Is there a complete gap above band 1 of a square lattice with plane group p4mm?

An atom in the infinite continuum has H = −∇² + V with

V = 2.5 (cos x + cos y) − 2 (cos 2x + cos 2y) + 2.5 (cos 2x cos y + cos x cos 2y).

Lengths are in units of a/2π and energies of (2πħ/a)²/2m, for a square of side a. Reciprocal vectors G = (h, j) have integer entries, and |G|² = h² + j². Bound Δ = min E₂(k) − max E₁(k), over the whole Brillouin zone of the primitive cell.

Bounds are rounded outwards (lower ones down, upper ones up), and squared distances are rounded up. Percentages and bounds on Δ come from the printed numbers, unless marked “before rounding” or “by slope”.

Term by term, V ≥ v = −(2.5×2 + 2×2 + 2.5×2) = −14. Treated as separate oscillators (uncertified), the wells give Δ ≈ 6.8.

well at (in units of π) | per primitive cell | V | curvatures κ | quanta √(2κ) | lowest level
(1, 1) | 1 | −14.0 | 23.0, 23.0 | 6.78, 6.78 | −7.2
(0, 1) | 2 | −4.0 | 3.00, 13.0 | 2.45, 5.10 | −0.2

Symmetry and time reversal leave 1/8 of the zone, a triangle with corners Γ = (0, 0), X = (1/2, 0) and M = (1/2, 1/2), where |k|² ≤ 1/2. Plane waves up to a cutoff give upper bounds. On the rest H(k) ≥ d(G) = (|G| − |k|max)² − 14. If every d exceeds −2.2, subtracting Σ V|G⟩⟨G|V/(d + 2.2) over them (Schur) gives a lower matrix, whose levels below −2.2 are lower bounds at every k. Where a coarse search puts the edges, the two matrices give:

G² up to | waves | least d | E₁ at M | E₂ at X
2 | 9 | (√4 − 0.707)² − 14 ≈ −12.3 | ≤ −4.21, no lower bound | ≤ −0.02, no lower bound
5 | 21 | (√8 − 0.707)² − 14 ≈ −9.5 | ≤ −6.46, no lower bound | ≤ −0.58, no lower bound
13 | 45 | (√16 − 0.707)² − 14 ≈ −3.2 | ≤ −7.55, no lower bound | ≤ −1.85, no lower bound
29 | 97 | (√32 − 0.707)² − 14 ≈ 10.5 | [−7.795, −7.780] | [−2.300, −2.265]
53 | 177 | (√58 − 0.707)² − 14 ≈ 33.7 | [−7.78654, −7.78648] | [−2.28257, −2.28241]

With 177 waves, the symmetry points and corners show that Δ ≤ −2.28 + 7.79 = 5.51:

k | levels for V = 0 | E₁ | E₂
Γ | 0, 1 (×4) | [−7.79, −7.78] | [−2.28, −2.27]
X | 1/4 (×2) | [−7.79, −7.78] | [−2.29, −2.28]
M | 1/2 (×4) | [−7.79, −7.78] | [−2.29, −2.28]

In between, use that H(k) − |k|² is affine in k. Cut the domain into six cells and freeze the lowest state of each centre. Its energy is at least E₁ and convex in k, so the corners prove E₁ ≤ −7.75:

corners | top Ritz value there
Γ, (1/4, 0), (1/4, 1/4) | −7.75, −7.77, −7.75
(1/4, 0), (3/8, 1/8), (1/4, 1/4) | −7.76, −7.77, −7.76
(1/4, 0), X, (3/8, 1/8) | −7.76, −7.76, −7.77
(1/4, 1/4), X, (1/2, 1/4) | −7.75, −7.75, −7.77
(1/4, 1/4), (1/2, 1/4), (3/8, 3/8) | −7.76, −7.76, −7.77
(3/8, 3/8), (1/2, 1/4), M | −7.77, −7.76, −7.76

For E₂, cut the domain afresh, and in each cell add to the lower matrix a large multiple of the projector on the centre's lowest state. That has rank one, so the least eigenvalue μ is still at most E₂. For any point c, μ − |k − c|² is concave in k, so its least value at the corners bounds the whole cell. With rounded entries this gives E₂ ≥ −2.36:

corners | μ there | c | squared distance to c | least difference
Γ, (1/4, 0), (1/4, 1/4) | −2.31, −2.30, −2.32 | (0.13, 0.13) | 0.04, 0.04, 0.03 | −2.35
(1/4, 0), (3/8, 1/8), (1/4, 1/4) | −2.30, −2.29, −2.30 | (0.25, 0.12) | 0.02, 0.02, 0.02 | −2.32
(1/4, 0), X, (3/8, 1/8) | −2.30, −2.30, −2.29 | (0.38, 0) | 0.02, 0.02, 0.02 | −2.32
(1/4, 1/4), X, (1/2, 1/4) | −2.32, −2.32, −2.30 | (0.38, 0.12) | 0.04, 0.03, 0.04 | −2.36
(1/4, 1/4), (1/2, 1/4), (3/8, 3/8) | −2.30, −2.30, −2.29 | (0.38, 0.25) | 0.02, 0.02, 0.02 | −2.32
(3/8, 3/8), (1/2, 1/4), M | −2.29, −2.30, −2.30 | (0.5, 0.38) | 0.02, 0.02, 0.02 | −2.32

Conversely, E₁ ≥ −7.78654 at X and E₂ ≤ −2.28241 there too, so Δ ≤ 5.50413. The slack is the distance to that, as a share of its size. Now bisect the worst cell repeatedly, each half keeping its parent's bound if that is better. Here the corner values and distances aren't rounded. For comparison, the last column uses only that √(E + 14) has slope at most 1 in k, with at least as many cells.

cells | max E₁ ≤ | min E₂ ≥ | Δ ≥ | slack | time | Δ ≥, by slope
1 + 1 | −7.64 | −2.54 | 5.10 | 7.3% | 32 ms | 1.09
6 + 6 | −7.751 | −2.343 | 5.408 | 1.7% | 0.2 s | 3.30
24 + 24 | −7.777 | −2.296 | 5.481 | 0.42% | 0.9 s | 4.40
100 + 100 | −7.7843 | −2.2844 | 5.4999 | 0.077% | 3.5 s | 4.95
400 + 400 | −7.78596 | −2.28269 | 5.50327 | 0.016% | 14 s | 5.23

So 5.50327 ≤ Δ ≤ 5.50413, and the gap is complete. Before rounding, the cutoff's uncertainty in the two levels behind the upper bound makes up 21% of this interval. The cells that could still hold the edges are too spread out to locate them. The oscillator estimate is about 1.2 times the gap.

The same proof at other depths gives:

V scaled by | max E₁ | min E₂ | Δ
0.25 | [−0.74, −0.73] | [0.32, 0.33] | [1.05, 1.07]
0.5 | [−2.80, −2.79] | [0.02, 0.03] | [2.81, 2.83]
0.75 | [−5.21, −5.19] | [−0.77, −0.75] | [4.42, 4.46]
1 | [−7.78654, −7.78596] | [−2.28269, −2.28241] | [5.50327, 5.50413]